A donor with mass ratio 0.1: a lower bound from the local energy, built term by term

An electron moves at distance r from a charge 1 fixed at the origin, and at distance ρ from the z axis. Its mass is 0.1 along z and 1 across, so throughout, the z terms of ∇² and of products of gradients are divided by 0.1. E is the ground-state energy. In the crystal's effective atomic units
  H = −∇²/2 + V, with V = −1/r.
A large variational calculation gives E ≈ −0.196194 (computed), and the continuum starts at 0. The task is to prove a lower bound without a basis set.

The configurations are 0 ≤ ρ ≤ r. The lowest state is unique and has no nodes, so it is a function of r and ρ. With Δ = ∇²,
  |∇r|² = 10 − 9ρ²/r², |∇ρ|² = 1, ∇r·∇ρ = ρ/r, Δr = 2/r + 9ρ²/r³, Δρ = 1/ρ.

The local energy of φ = exp(−S) is
  W = Hφ/φ = V + ΔS/2 − |∇S|²/2.
For any state ψ of this form, integration by parts gives ⟨ψ|H − W|ψ⟩ = ∫|∇ψ − ψ∇φ/φ|²/2 ≥ 0, so E ≥ inf W (Barta's inequality). Here S must be finite inside the region. It may have cusps, but no kink across a surface, which would add a delta function to W. W is concave in the coefficients of S, so optimizing them is a convex problem with one constraint for each configuration, and only a few constraints are active. Adding a multiple of f to S changes W at the rate Δf/2 − ∇S·∇f. It can raise the best bound by at most its coefficient times the sum of these rates, weighted by the active constraints' Lagrange multipliers. Limits are for ε → 0⁺. Where W diverges, the constraint is that its leading coefficient is not negative, and the rates are those of that coefficient. The rates use the printed coefficients. Multipliers and optimized values are only computed. The multipliers add up to 1, apart from those where W diverges, and negligible ones are left out. “Proved” means that W ≥ the bound, with its denominators cleared, was verified rigorously for all configurations by Bernstein subdivision. Proved bounds are rounded down, and the gaps and their percentages come from the bounds and E as printed.

Start with S = αr, for which
  W = (α − 1)/r + 9αρ²/(2r³) − 5α² + 9α²ρ²/(2r²).
With α = 1, E ≥ −5 is proved, which leaves a gap of 4.8 to the computed E.
At the optimum, the active constraints are:
  (1) r = 5, ρ = 0 (along the axis): W = −5α² + α/5 − 1/5, multiplier 1
  (2) r = ε, ρ = 0 (at the origin, along the axis): εW → α − 1, multiplier 9.8
Constraint (1) lies on ρ = 0, where
  W = (α − 1)/r − 5α².

Each new term comes from a scan of simple ones, with constants sized from the variational wave function. Every candidate in turn is added, with all the coefficients roughly optimized, and one is picked by how much of the gap it closes, with a penalty for a long Δf. The other candidates shown are sampled afterwards, favouring those that gain, but leaving out any that beat it or nearly tie. Pairs of the candidates shown are tried too, though some may be skipped. A pair is kept only if it looks clearly better than those tried that include the term picked and have no tiny coefficient. The search also tries dropping a term that it added earlier, or changing any constant in it. These tries are reported only when they are adopted.

Round 1. About 60 candidates are tried for a term βf, including these:
  f = ρ²/r, Δf = 4/r + 14ρ²/r³ − 27ρ⁴/r⁵.
  f = ln(2 + ρ), Δf = 1/(ρ(2 + ρ)) − 1/(2 + ρ)². It makes εW → β/4 at r = 5 + ε, ρ = ε, so β ≥ 0.
  f = ρ³/(5 + r), Δf = 9ρ/(5 + r) − 8ρ³/(r(5 + r)²) − 9ρ⁵/(r³(5 + r)²) − 18ρ⁵/(r²(5 + r)³) + 20ρ³/(5 + r)³. It makes ε²W → −2β² at r = 1/ε, ρ = 1/ε, so β = 0.
  f = r²/(100 + r²), Δf = 800(300 − 7r² + 9ρ²)/(100 + r²)³.
  f = ρ, Δf = 1/ρ. It makes εW → β/2 at r = 5 + ε, ρ = ε, so β ≥ 0.
With all the coefficients optimized again:
  f | rates at (1), (2) | weighted sum | best β | bound
  ρ²/r | 0.4, 2 | 20 | 0.29 | −0.9
  ln(2 + ρ) | +∞, +∞ | +∞ | 1.5 | −0.5
  r²/(100 + r²) | −0.61, 0 | −0.61 | no gain (meaning under about 1% of what is left to gain)
  ρ | +∞, +∞ | +∞ | 0.60 | −0.4
Keep ρ, so that S = αr + βρ.
With β = 0.6 and α = 0.193, E ≥ −0.387 is proved, which leaves a gap of 0.19.
At the optimum, the active constraints are:
  (1) r = 1.5/ε, ρ = 0.5/ε (far away, at 19° to the axis): W → −9α²/2 − αβ/3 − β²/2, multiplier 1
  (2) r = 1.76ε, ρ = ε (at the origin, at 35° to the axis): the coefficient of 1/ε in W, multiplier 1.4

Round 2. About 60 candidates are tried for a term γf, including these:
  f = ρ²/(10 + r), Δf = 4/(10 + r) − 6ρ²/(r(10 + r)²) − 9ρ⁴/(r³(10 + r)²) − 18ρ⁴/(r²(10 + r)³) + 20ρ²/(10 + r)³.
  f = ρ⁴/(100 + r²), Δf = 16ρ²/(100 + r²) − 40ρ⁴/(100 + r²)² + 80r²ρ⁴/(100 + r²)³ − 72ρ⁶/(100 + r²)³. It makes ε²W → −2γ² at r = 1/ε, ρ = 1/ε, so γ = 0.
  f = ρ²/r.
  f = rρ²/(10 + r), Δf = 4r/(10 + r) + 6ρ²/(r(10 + r)) + 9ρ⁴/(r³(10 + r)) + 9ρ⁴/(r²(10 + r)²) − 26ρ²/(10 + r)² + 20rρ²/(10 + r)³ − 18ρ⁴/(r(10 + r)³). It makes ε²W → −2γ² at r = 1/ε, ρ = 1/ε, so γ = 0.
  f = rρ²/(5 + r), Δf = 4r/(5 + r) + 6ρ²/(r(5 + r)) + 9ρ⁴/(r³(5 + r)) + 9ρ⁴/(r²(5 + r)²) − 26ρ²/(5 + r)² + 20rρ²/(5 + r)³ − 18ρ⁴/(r(5 + r)³). It makes ε²W → −2γ² at r = 1/ε, ρ = 1/ε, so γ = 0.
  f = ln(10 + r), Δf = 2/(r(10 + r)) + 9ρ²/(r³(10 + r)) − 10/(10 + r)² + 9ρ²/(r²(10 + r)²).
With all the coefficients optimized again:
  f | rates at (1), (2) | weighted sum | best γ | bound
  ρ²/(10 + r) | −0.23, 0 | −0.23 | −0.023 | −0.381
  ρ²/r | −0.23, 1.6 | 2.0 | 0.060 | −0.290
  ln(10 + r) | 0, 0.14 | 0.20 | 0.031 | −0.379
Keep ρ²/r, so that S = αr + βρ + γρ²/r.
With γ = 0.06, β = 0.42 and α = 0.193, E ≥ −0.292 is proved, which leaves a gap of 0.096.
At the optimum, the active constraints are:
  (1) r = 1.35/ε, ρ = 0.35/ε (far away, at 15° to the axis): multiplier 1
  (2) r = 1.9ε, ρ = 0.9ε (at the origin, at 28° to the axis): the coefficient of 1/ε in W, multiplier 0.7
  (3) r = ε, ρ = ε (at the origin, perpendicular to the axis): εW → 11α/2 + β/2 − 9γ/2 − 1, multiplier 0.21

Round 3. About 60 candidates are tried for a term δf, including these:
  f = rρ²/(100 + r²), Δf = 4r/(100 + r²) + 6ρ²/(r(100 + r²)) + 9ρ⁴/(r³(100 + r²)) − 72rρ²/(100 + r²)² + 36ρ⁴/(r(100 + r²)²) + 80r³ρ²/(100 + r²)³ − 72rρ⁴/(100 + r²)³.
  f = ρ⁴/(r³(1 + r)), Δf = 16ρ²/(r³(1 + r)) + 90ρ⁴/(r⁵(1 + r)) − 135ρ⁶/(r⁷(1 + r)) + 50ρ⁴/(r⁴(1 + r)²) − 63ρ⁶/(r⁶(1 + r)²) + 20ρ⁴/(r³(1 + r)³) − 18ρ⁶/(r⁵(1 + r)³).
  f = r²/(10 + r²), Δf = 80(30 − 7r² + 9ρ²)/(10 + r²)³.
  f = ρ²/(2 + ρ²), Δf = −8(ρ² − 2)/(2 + ρ²)³.
  f = r²/(5 + r), Δf = 24/(5 + r) − 42r/(5 + r)² + 27ρ²/(r(5 + r)²) + 20r²/(5 + r)³ − 18ρ²/(5 + r)³.
  f = ρ²/(1 + r)², Δf = 4/(1 + r)² − 12ρ²/(r(1 + r)³) − 18ρ⁴/(r³(1 + r)³) − 54ρ⁴/(r²(1 + r)⁴) + 60ρ²/(1 + r)⁴.
  f = ln(1 + r), Δf = 2/(r(1 + r)) + 9ρ²/(r³(1 + r)) − 10/(1 + r)² + 9ρ²/(r²(1 + r)²).
With all the coefficients optimized again:
  f | rates at (1), (2), (3) | weighted sum | best δ | bound
  rρ²/(100 + r²) | −0.13, 0, 0 | −0.13 | −0.082 | −0.282
  ρ⁴/(r³(1 + r)) | 0, 1.7, −15 | −2.0 | −0.013 | −0.272
  r²/(10 + r²) | 0, 0, 0 | 0 | no gain
  ρ²/(2 + ρ²) | 0, 0, 0 | 0 | no gain
  r²/(5 + r) | −1.9, 0, 0 | −1.9 | −0.024 | −0.277
  ρ²/(1 + r)² | 0, 0, 0 | 0 | no gain
  ln(1 + r) | 0, 1.1, 5.5 | 1.9 | 0.026 | −0.274
Keep ρ⁴/(r³(1 + r)), so that S = αr + βρ + γρ²/r + δρ⁴/(r³(1 + r)).
With δ = −0.013, γ = 0.1, β = 0.33 and α = 0.202, E ≥ −0.273 is proved, which leaves a gap of 0.077.
At the optimum, the active constraints are:
  (1) r = 1.26/ε, ρ = 0.26/ε (far away, at 12° to the axis): multiplier 1
  (2) r = 1.92ε, ρ = 0.92ε (at the origin, at 29° to the axis): the coefficient of 1/ε in W, multiplier 0.45
  (3) r = 1.08ε, ρ = ε (at the origin, at 68° to the axis): the coefficient of 1/ε in W, multiplier 0.33

Round 4. About 60 candidates are tried for a term ηf, including these:
  f = ln(10 + r).
  f = ln(10 + r²), Δf = 24/(10 + r²) − 40r²/(10 + r²)² + 36ρ²/(10 + r²)².
  f = r²ρ²/(100 + r²), Δf = 4r²/(100 + r²) + 32ρ²/(100 + r²) − 112r²ρ²/(100 + r²)² + 72ρ⁴/(100 + r²)² + 80r⁴ρ²/(100 + r²)³ − 72r²ρ⁴/(100 + r²)³. It makes ε²W → −2η² at r = 1/ε, ρ = 1/ε, so η = 0.
  f = r²/(5 + r).
  f = ln(1 + r).
With all the coefficients optimized again:
  f | rates at (1), (2), (3) | weighted sum | best η | bound
  ln(10 + r) | 0, 0.11, 0.45 | 0.20 | 0.29 | −0.2522
  ln(10 + r²) | 0, 0, 0 | 0 | no gain
  r²/(5 + r) | −2.0, 0, 0 | −2 | −0.020 | −0.2505
  ln(1 + r) | 0, 1.1, 4.5 | 2.0 | 0.032 | −0.2497
Keep ln(1 + r), so that S = αr + βρ + γρ²/r + δρ⁴/(r³(1 + r)) + η ln(1 + r).
With η = 0.03, δ = −0.03, γ = 0.13, β = 0.285 and α = 0.199, E ≥ −0.251 is proved, which leaves a gap of 0.055.
At the optimum, the active constraints are:
  (1) r = 1.2/ε, ρ = 0.2/ε (far away, at 10° to the axis): W → −39α²/8 − αβ/6 + 31αγ/144 − β²/2 − 71βγ/216 − 599γ²/10368, multiplier 0.361
  (2) r = 2.55, ρ = 2.55 (perpendicular to the axis): multiplier 0.34
  (3) r = 1.04, ρ = 0.4 (at 23° to the axis): multiplier 0.29
  (4) r = 0.13, ρ = 0.1 (at 50° to the axis): multiplier 0.009
Constraint (2) lies on r = ρ, where
  W = (11α + β − 9γ − 2)/(2ρ) + (11η − 29δ)/(2ρ(1 + ρ)) − (13δ + η)/(2(1 + ρ)²) + δρ/(1 + ρ)³ − (α + β + γ + δ/(1 + ρ) + η/(1 + ρ) − δρ/(1 + ρ)²)²/2.

Round 5. About 60 candidates are tried for a term ζf, including these:
  f = ρ³/(1 + r)², Δf = 9ρ/(1 + r)² − 16ρ³/(r(1 + r)³) − 18ρ⁵/(r³(1 + r)³) − 54ρ⁵/(r²(1 + r)⁴) + 60ρ³/(1 + r)⁴.
  f = ρ²/(5 + r)², Δf = 4/(5 + r)² − 12ρ²/(r(5 + r)³) − 18ρ⁴/(r³(5 + r)³) − 54ρ⁴/(r²(5 + r)⁴) + 60ρ²/(5 + r)⁴.
  f = ln(2 + ρ²), Δf = 8/(2 + ρ²)².
  f = ρ⁴/(1 + r)³, Δf = 16ρ²/(1 + r)³ − 30ρ⁴/(r(1 + r)⁴) − 27ρ⁶/(r³(1 + r)⁴) − 108ρ⁶/(r²(1 + r)⁵) + 120ρ⁴/(1 + r)⁵.
  f = ln(5 + ρ), Δf = 1/(ρ(5 + ρ)) − 1/(5 + ρ)².
  f = ρ⁴/(100 + r²). It makes ε²W → −2ζ² at r = 1/ε, ρ = 1/ε, so ζ = 0.
  f = ρ⁴/(1 + r)⁴, Δf = 16ρ²/(1 + r)⁴ − 40ρ⁴/(r(1 + r)⁵) − 36ρ⁶/(r³(1 + r)⁵) − 180ρ⁶/(r²(1 + r)⁶) + 200ρ⁴/(1 + r)⁶.
With all the coefficients optimized again:
  f | rates at (1), (2), (3), (4) | weighted sum | best ζ | bound
  ρ³/(1 + r)² | −0.012, −1.7, 0.44, 0.28 | −0.45 | −0.026 | −0.243
  ρ²/(5 + r)² | 0, −0.085, 0.045, 0.066 | −0.015 | −0.41 | −0.247
  ln(2 + ρ²) | 0, −0.32, 0.69, 0.93 | 0.10 | 0.021 | −0.248
  ρ⁴/(1 + r)³ | −0.0021, −1.8, 0.16, 0.045 | −0.57 | −0.021 | −0.242
  ln(5 + ρ) | 0, −0.065, 0.13, 0.85 | 0.023 | 0.12 | −0.248
  ρ⁴/(1 + r)⁴ | 0, −0.65, 0.087, 0.037 | −0.20 | −0.25 | −0.239
Keep ρ⁴/(1 + r)⁴, so that S = αr + βρ + γρ²/r + δρ⁴/(r³(1 + r)) + η ln(1 + r) + ζρ⁴/(1 + r)⁴.
With ζ = −0.2, η = 0.06, δ = −0.04, γ = 0.18, β = 0.243 and α = 0.2, E ≥ −0.242 is proved, which leaves a gap of 0.046.
At the optimum, the active constraints are:
  (1) r = 2.55, ρ = 0.85 (at 19° to the axis): multiplier 0.55
  (2) r = 1.03, ρ = 0.94 (at 66° to the axis): multiplier 0.25
  (3) r = 1.2/ε, ρ = 0.2/ε (far away, at 10° to the axis): W → −39α²/8 − αβ/6 + 31αγ/144 − β²/2 − 71βγ/216 − 599γ²/10368, multiplier 0.15
  (4) r = 1.88, ρ = 1.63 (at 60° to the axis): multiplier 0.05

Round 6. About 55 candidates are tried for a term κf, including these:
  f = ln(0.5 + ρ), Δf = 2/(ρ(1 + 2ρ)²).
  f = ln(5 + ρ²), Δf = 20/(5 + ρ²)².
  f = ρ³/(10 + r), Δf = 9ρ/(10 + r) − 8ρ³/(r(10 + r)²) − 9ρ⁵/(r³(10 + r)²) − 18ρ⁵/(r²(10 + r)³) + 20ρ³/(10 + r)³. It makes ε²W → −2κ² at r = 1/ε, ρ = 1/ε, so κ = 0.
  f = ρ²/(0.5 + ρ), Δf = 4/(0.5 + ρ) − 5ρ/(0.5 + ρ)² + 2ρ²/(0.5 + ρ)³.
  f = rρ²/(10 + r²), Δf = 4r/(10 + r²) + 6ρ²/(r(10 + r²)) + 9ρ⁴/(r³(10 + r²)) − 72rρ²/(10 + r²)² + 36ρ⁴/(r(10 + r²)²) + 80r³ρ²/(10 + r²)³ − 72rρ⁴/(10 + r²)³.
  f = ρ²/(10 + r)², Δf = 4/(10 + r)² − 12ρ²/(r(10 + r)³) − 18ρ⁴/(r³(10 + r)³) − 54ρ⁴/(r²(10 + r)⁴) + 60ρ²/(10 + r)⁴.
With all the coefficients optimized again:
  f | rates at (1), (2), (3), (4) | weighted sum | best κ | bound
  ln(0.5 + ρ) | −0.15, −0.29, 0, −0.24 | −0.17 | −0.043 | −0.234
  ln(5 + ρ²) | 0.18, 0.095, 0, −0.082 | 0.12 | 0.087 | −0.233
  ρ²/(0.5 + ρ) | 0.24, 0.019, −0.34, −0.24 | 0.074 | 0.12 | −0.231
  rρ²/(10 + r²) | 0.11, 0.40, −0.058, 0.074 | 0.16 | 0.022 | −0.236
  ρ²/(10 + r)² | 0.0093, −0.000048, 0, −0.0062 | 0.0048 | 1.4 | −0.234
Keep ρ²/(0.5 + ρ), so that S = αr + βρ + γρ²/r + δρ⁴/(r³(1 + r)) + η ln(1 + r) + ζρ⁴/(1 + r)⁴ + κρ²/(0.5 + ρ).
With κ = 0.12, ζ = −0.2, η = 0.07, δ = −0.03, γ = 0.17, β = 0.143 and α = 0.191, E ≥ −0.233 is proved, which leaves a gap of 0.037.

In all, S = 0.191r + 0.143ρ + 0.17ρ²/r − 0.03ρ⁴/(r³(1 + r)) + 0.07 ln(1 + r) − 0.2ρ⁴/(1 + r)⁴ + 0.12ρ²/(0.5 + ρ)
gives E ≥ −0.233. The gap is 0.77% of the first one, and 19% of the binding energy. Optimized, all the terms give −0.231, and leaving out one that was added earlier would give:
  without ρ: −0.284
  without ρ²/r: −0.327
  without ρ⁴/(r³(1 + r)): −0.267
  without ln(1 + r): −0.262
  without ρ⁴/(1 + r)⁴: −0.250